The electric field gradient at O7 in OHCHCHCHCHCHO from energy bounds alone

C₅H₆O₂ is the planar all-trans zigzag OH–CH–CH–CH–CH–CH–O, numbered 1 to 7 in that order. Its chain bonds lie in the yz plane at ±30° to +y, with the even atoms towards +z, and all its angles are 120°, with the zigzag continued by the H on O1. It has O1–C2 = 1.34, C2–C3 = 1.35, C3–C4 = 1.45, C4–C5 = 1.36, C5–C6 = 1.46, C6–O7 = 1.22, O–H = 0.97 and C–H = 1.09 Å. Ĥ is the Coulomb Hamiltonian of 8 π electrons (44 more are frozen) in 7 orbitals: π₁² π₂² π₃² π₄² of Hartree–Fock (RHF) in cc-pVDZ, and the 3 virtual π combinations closest to the STO-3G space. Its rounded integrals define a finite-basis problem, not the continuum one. Energies are in mEh, with totals counted from E(RHF) = −342.532 Eh. The Fock levels are π₁ −600 (74% on O1), π₂ −521 (46% on O7), π₃ −435 (30% on C4), π₄ −309 (30% on C5), π₅ 155 (27% on C4), π₆ 297 (29% on C6) and π₇ 398 (27% each on C4 and C5). Percentages are uncertified weights of orbitals on atoms and, below, of vectors in excitations i → a of the RHF determinant (only the largest are listed).

ψ is the lowest of 490 ¹A′ states (in Cs), and A is the electric field gradient at O7, Σq(3x² − r²)/r⁵ over all other charges q, about that nucleus (in a.u.). Operators are projected on these states. Enclose ⟨A⟩ in ψ from the concavity of the lowest energy of Ĥ + λA, using a sharp floor under the second level and these trial states, found anew at each λ in fixed orbitals: Ritz vectors in the Hartree–Fock determinant's Krylov spaces. Bounds are rounded outwards. Widths are taken from the printed bounds; other table entries, intermediate steps and diagnostics use unrounded values.

As exceptions, the worked example's bounds on ⟨A⟩, its δ, each λ* and ratios quoted in the text come from the printed numbers. The Ritz bound U is rounded up, and Temple's L down.

Shell by shell, RHF gives 5.700 (nuclei and frozen electrons) − 2×4×10⁻⁵ (π₁) − 2×1.445 (π₂) − 2×0.405 (π₃) − 2×0.253 (π₄) ≈ 1.49. A's spectrum lies between A₋ = −2.3 and A₊ = 5.76. With ψ as a trial state, the lowest ¹A′ level of Ĥ + λ(A − 1.5) obeys E₀(λ) ≤ E₀(0) + λ(⟨A⟩ − 1.5). So ⟨A⟩ is enclosed by a Ritz bound U ≥ E₀(0) and Temple's L = E − σ²/(β − E) ≤ E₀(±λ), where E and σ are a trial state's mean energy and spread. β is the second level (at λ = 0, 17% π₄² → π₅²) rounded down, and is proved by an untimed Cholesky factorization after lifting the lowest state. λ is in mEh per a.u.

Krylov 4 (4 functions) has U = −74.71. At λ = 20, L = −73.893 − 27.018²/(221 + 73.893) ≈ −76.37, so ⟨A⟩ ≥ 1.5 + (−76.37 + 74.71)/20 ≈ 1.41. At λ = −20, L = −83.590 − 33.633²/(224 + 83.590) ≈ −87.27, so ⟨A⟩ ≤ 1.5 + (−74.71 + 87.27)/20 ≈ 2.13.
λ | E | σ | β | L | ⟨A⟩
−100 | −185.20 | 50.7 | 133 | −193.27 | ≤ 2.69
−50 | −109.97 | 37.1 | 203 | −114.37 | ≤ 2.30
−20 | −83.59 | 33.6 | 224 | −87.27 | ≤ 2.13
−10 | −78.21 | 32.5 | 228 | −81.66 | ≤ 2.20
−5 | −76.22 | 31.7 | 230 | −79.52 | ≤ 2.47
0 | −74.71 | 30.9 | 230 | −77.85 | –
5 | −73.71 | 29.9 | 230 | −76.66 | ≥ 1.11
10 | −73.23 | 28.9 | 229 | −76.00 | ≥ 1.37
20 | −73.89 | 27.0 | 221 | −76.37 | ≥ 1.41
50 | −89.74 | 32.6 | 178 | −93.72 | ≥ 1.11
100 | −166.51 | 68.4 | 64 | −186.82 | ≥ 0.37

Summed over excited states, the uncertified curvature −E₀″(0) is χ = 2×0.882²/428 (41% π₄ → π₆) + 2×0.885²/495 (40% π₄ → π₇) + 2×0.876²/511 (34% π₃ → π₆) + 2×1.17²/573 (28% π₂ → π₆) + … ≈ 0.0198. If the uncertainty δ = U − L(0) = 3.14 and χ stayed constant, ±λ would give a width of 2δ/λ + χλ, which is least, 0.71, at λ* = √(6.28/0.0198) ≈ 18. Of the actual 0.72, rounding aside, about 56% comes from curvature, 29% from the errors of L and the rest from the error of U. Upper bounds E cannot replace L: doing so at λ = ±0.5 would claim [1.7464, 1.7565], and miss the true 1.7614.

For each trial space, trying round λ in a range set by λ*, the excitation gap and A's spread, and with the width in units of 0.267, the distance from RHF's 1.494 to the uncertified true 1.761:
trial | dimension | ms each | δ | λ* | best λ tried | lower | upper | width
RHF | 1 | <0.1 | 260 | 160 | ±50 | A₋ | A₊ | 30
Krylov 2 | 2 | 0.2 | 34 | 59 | ±50 | 0.3 | 3.3 | 11
Krylov 4 | 4 | 0.4 | 3.1 | 18 | ±20 | 1.41 | 2.13 | 2.7
Krylov 6 | 6 | 0.6 | 0.49 | 7.0 | 5, −10 | 1.61 | 1.91 | 1.1
Krylov 8 | 8 | 0.8 | 0.075 | 2.8 | ±2 | 1.70 | 1.82 | 0.45
Krylov 12 | 12 | 1 | 0.00058 | 0.24 | ±0.2 | 1.7565 | 1.7664 | 0.037

From Krylov 4 to Krylov 12, δ shrinks 5300-fold and the width 73-fold. The RHF value, 1.49374, is first excluded by Krylov 6, and Krylov 12 proves that correlation in this space raises ⟨A⟩ by 0.2627 to 0.2727 a.u. ⟨A⟩ is positive, as Krylov 2 is the first to prove. Of the uncertified shift, 0.267, changes of occupation (chiefly π₂ −0.056, π₃ −0.055, π₄ −0.089, π₅ +0.102 and π₆ +0.061) supply −0.015. The other 0.282 is off-diagonal, A_pq times the density matrix, with its largest terms from π₄–π₅ (2×0.443×0.0712 ≈ 0.063), π₂–π₅ (2×1.06×0.0250 ≈ 0.053) and π₂–π₆ (2×1.07×0.0220 ≈ 0.047).

Varying C5–C6, with new orbitals, Krylov 12 gives:
C5–C6 | RHF value | β − U | δ | λ | lower | upper
1.30 Å | 1.4 | 287 | 0.0010 | 0.2, −0.5 | 1.688 | 1.703
1.46 Å | 1.49 | 306 | 0.00058 | ±0.2 | 1.7565 | 1.7664
1.60 Å | 1.53 | 318 | 0.00041 | ±0.2 | 1.7789 | 1.7870
1.80 Å | 1.52 | 325 | 0.00029 | ±0.2 | 1.7610 | 1.7678

So ⟨A⟩ is higher at 1.60 Å than at any other value shown.